Relaxation rate of a birth–death process with cooperative self-activation

A count n = 0, 1, 2, … rises by one at rate b(n) = 4 + 8n²/(n² + 4) (inflow + cooperative self-activation) and falls by one at rate d(n) = 2n (decay). Bound the generator's gap Δ, with no cut-off on n.

Bounds are rounded outwards (lower ones down, upper ones up), and the constant B in Hardy's inequality is rounded up. Percentages come from the printed bounds.

For any observable f, the differences f(n+1) − f(n) decay under a tridiagonal matrix whose row n is −d(n), a(n) = b(n) + d(n+1), −b(n+1). Constants drop out, so its lowest level is Δ. A positive trial vector with successive ratios v(n) gives Chen's Barta-type bound Δ ≥ inf κ(n), κ = a(n) − d(n)/v(n−1) − b(n+1)v(n).
With v = 1, κ = (2n⁴ + 4n³ + 18n² − 48n + 8)/[(n² + 2n + 5)(n² + 4)], and runs 0.4, −0.4, 6/13, 74/65, 1.50, 1.70, …. Its least value is at n = 1, and gives no bound.

From π(n+1)/π(n) = b(n)/d(n+1), the equilibrium π runs 0.031, 0.063, 0.088, 0.117, 0.140, 0.145, 0.132, 0.105, 0.075, 0.048, 0.028, 0.015, 0.0073, 0.0033, …, with median 5. Hardy's inequality gives Δ ≥ 1/(4B), where B is the largest product of a tail's probability and the resistance Σ1/(πb) between it and the median. From the unrounded π, the largest on each side are 0.0941 × 5.85 for n ≤ 1 and 0.179 × 2.14 for n ≥ 8. So Δ ≥ 1/(4 × 0.551) ≥ 0.453.

To force κ ≥ x, take p(n) = b(n+1)v(n) from the pivots p(n) = a(n) − x − b(n)d(n)/p(n−1):
n | b | d | a | p at x = 1.28, rounded down | at 1.29, up
0 | 4 | 0 | 6 | 4.72 | 4.71
1 | 5.6 | 2 | 9.6 | 5.947 | 5.933
2 | 8 | 4 | 14 | 7.339 | 7.317
3 | 124/13 | 6 | 228/13 | 8.46 | 8.427
4 | 10.4 | 8 | 20.4 | 9.285 | 9.237
5 | 316/29 | 10 | 664/29 | 9.88 | 9.81
6 | 11.2 | 12 | 25.2 | 10.31 | 10.21
7 | 604/53 | 14 | 1452/53 | 10.64 | 10.48
8 | 196/17 | 16 | 502/17 | 10.91 | 10.64
9 | 988/85 | 18 | 2688/85 | 11.16 | 10.67
10 | 152/13 | 20 | 438/13 | 11.45 | 10.49
11 | 11.744 | 22 | 35.744 | 11.89 | 9.825
12 | 436/37 | 24 | 1398/37 | – | 7.709
13 | 2044/173 | 26 | 6888/173 | – | −1.323
As p(11) ≥ b(12), continue with v = 1. Then κ(12 + j) − 1.28 ≥ (18j⁴ + 900j³ + 17010j² + 142400j + 440872)/[25(j² + 24j + 148)(j² + 26j + 173)] ≥ 0, so Δ ≥ 1.28. The pivot −1.323 shows that a finite block has a level at or below 1.29, so Δ ≤ 1.29.

The same two tests, with x optimized:
pivots kept | tail v | Δ ≥ | Δ ≤ | width over the best upper bound | seconds
3 | 1 | 0.187 | 2.99 | 218% | 0.2
6 | 1 | 1.06 | 1.80 | 58% | 0.2
9 | 1 | 1.254 | 1.43 | 14% | 0.2
11 | 1 | 1.2781 | 1.330 | 4.0% | 0.2
14 | 1 | 1.28381 | 1.2893 | 0.43% | 0.2
17 | 1 | 1.28417 | 1.28449 | 0.025% | 0.2
20 | 1 | 1.28418 | 1.28420 | 0.0016% | 0.2

So 1.28418 ≤ Δ ≤ 1.28420, a width of 0.0016% of the upper bound. Hardy reaches 35% of that bound. The test function n has ⟨b⟩/Var n ≈ 10.1/7.19, about 1.09 times that bound (uncertified).